Quantum Max Cut on a triangle-free graph with 10 vertices and 12 edges, with weights

On 10 qubits, hᵢⱼ = (1 − SWAPᵢⱼ)/2 projects on a singlet. Bound the top eigenvalue λ of Σ w hᵢⱼ over the 12 edges:
w = 3 on 1–2, 2–6, 4–9, 9–10
w = 2 on 2–3, 8–9
w = 1 on 3–4, 4–5, 4–7, 5–6, 6–7, 6–8

Bounds are rounded outwards (lower ones down, upper ones up). Percentages come from the printed bounds, and the share of λ that the matching achieves is rounded down.

Any state's score bounds λ from below. A maximum cut, {1,3,4,6,8,10} | {2,5,7,9}, misses 3–4, 6–8, and scores 20/2 as a product state. Singlets on the matching 1–2, 3–4, 6–8, 9–10 leave 1/4 on the other edges, and score 8 + 14/4 = 11.5.

From above, a star of d edges has Σh ≤ (d+1)/2, so the positive parts of 2⟨h⟩ − 1 form a fractional matching. Its dual, yᵢ + yⱼ ≥ w with y = 3 on {9}, 2 on {2} and 1 on {1,4,6} (0 elsewhere), gives λ ≤ (22 + 8)/2 = 15.

Squares of Hermitian operators are nonnegative, and expand by h² = h and {hᵢⱼ, hᵢₖ} = (hᵢⱼ + hᵢₖ − hⱼₖ)/2. Images are under the 4 symmetries generated by (5 7) and (1 10)(2 9)(3 8)(4 6).
  (10 − 7h₁,₂ − 4(h₂,₃ + h₂,₆))² = 100 − 63h₁,₂ − 42(h₂,₃ + h₂,₆) − 14(h₁,₃ + h₁,₆) − 8h₃,₆, weight 10, 2 images
  (5 − 2(h₂,₆ + h₅,₆ + h₆,₇ + h₆,₈))² = 25 − 10(h₂,₆ + h₅,₆ + h₆,₇ + h₆,₈) − 2(h₂,₅ + h₂,₇ + h₂,₈ + h₅,₇ + h₅,₈ + h₇,₈), weight 21, 2 images
The weighted sum is ≥ 0, with constant 2×10×100 + 2×21×25 = 3050. Dropping non-edges, each coefficient of −h should reach 210w:
  1–2, 9–10: 10×63 = 630
  2–3, 8–9: 10×42 = 420
  2–6, 4–9: 10×42 + 21×10 = 630
  3–4, 6–8: 21×10 = 210
  4–5, 4–7, 5–6, 6–7: 21×10 = 210
So λ ≤ 3050/210 < 14.5239.

Diagonalization certifies 13.82618 ≤ λ ≤ 13.82619. Measured from the lower end, the stars are 8.5% off and these squares 5.0%. At level k of a hierarchy, a semidefinite program finds the best sum of squares of degree-k polynomials in Paulis or swaps:
  Pauli level 1 (21 moments): λ ≤ 20.1591, 46% off
  swap level 1 (251 moments): λ ≤ 13.9547, 0.93% off
  Pauli level 2 (251 moments, 0.2 s): λ ≤ 13.8803, 0.39% off
  swap level 1 plus products of two edges (554 moments, 0.4 s): λ ≤ 13.82619, <0.001% off

Uncertified ⟨h⟩ at swap level 1 (in brackets, the top eigenstate), for one edge of each symmetry class: 0.80 (0.79) on 1–2, 0.54 (0.55) on 2–3, 0.59 (0.60) on 2–6, 0.56 (0.42) on 3–4, 0.59 (0.61) on 4–5. The relaxation puts 12.080 on the 36 pairs within {1…6,8,9,10}, where a total spin ≥ 1/2 allows (9 − 1)(9 + 3)/8 = 12. That constraint with its symmetry images gives 13.9481, closing 5% of the gap.

Total spin 5 scores 0. For each lower total spin S, the top eigenvalue, and its bound from swap level 1 with ⟨hS²⟩ = S(S+1)⟨h⟩ imposed:
  S = 4, irrep [9,1], dimension 10 − 1 = 9: x/2 ≈ 5.742, where x⁴ − 20x³ + 118x² − 244x + 138 = 0; bound 5.776
  S = 3, irrep [8,2], dimension 45 − 10 = 35: 11.328; bound 11.352
  S = 2, irrep [7,3], dimension 120 − 45 = 75: 12.731; bound 13.156
  S = 1, irrep [6,4], dimension 210 − 120 = 90: 13.665; bound 13.867
  S = 0, irrep [5,5], dimension 252 − 210 = 42: 13.826; bound 13.885
Only S = 0 and 1 have bounds reaching λ.

By the printed squares alone, the matching achieves 11.5/14.5239 ≥ 79.1% of λ.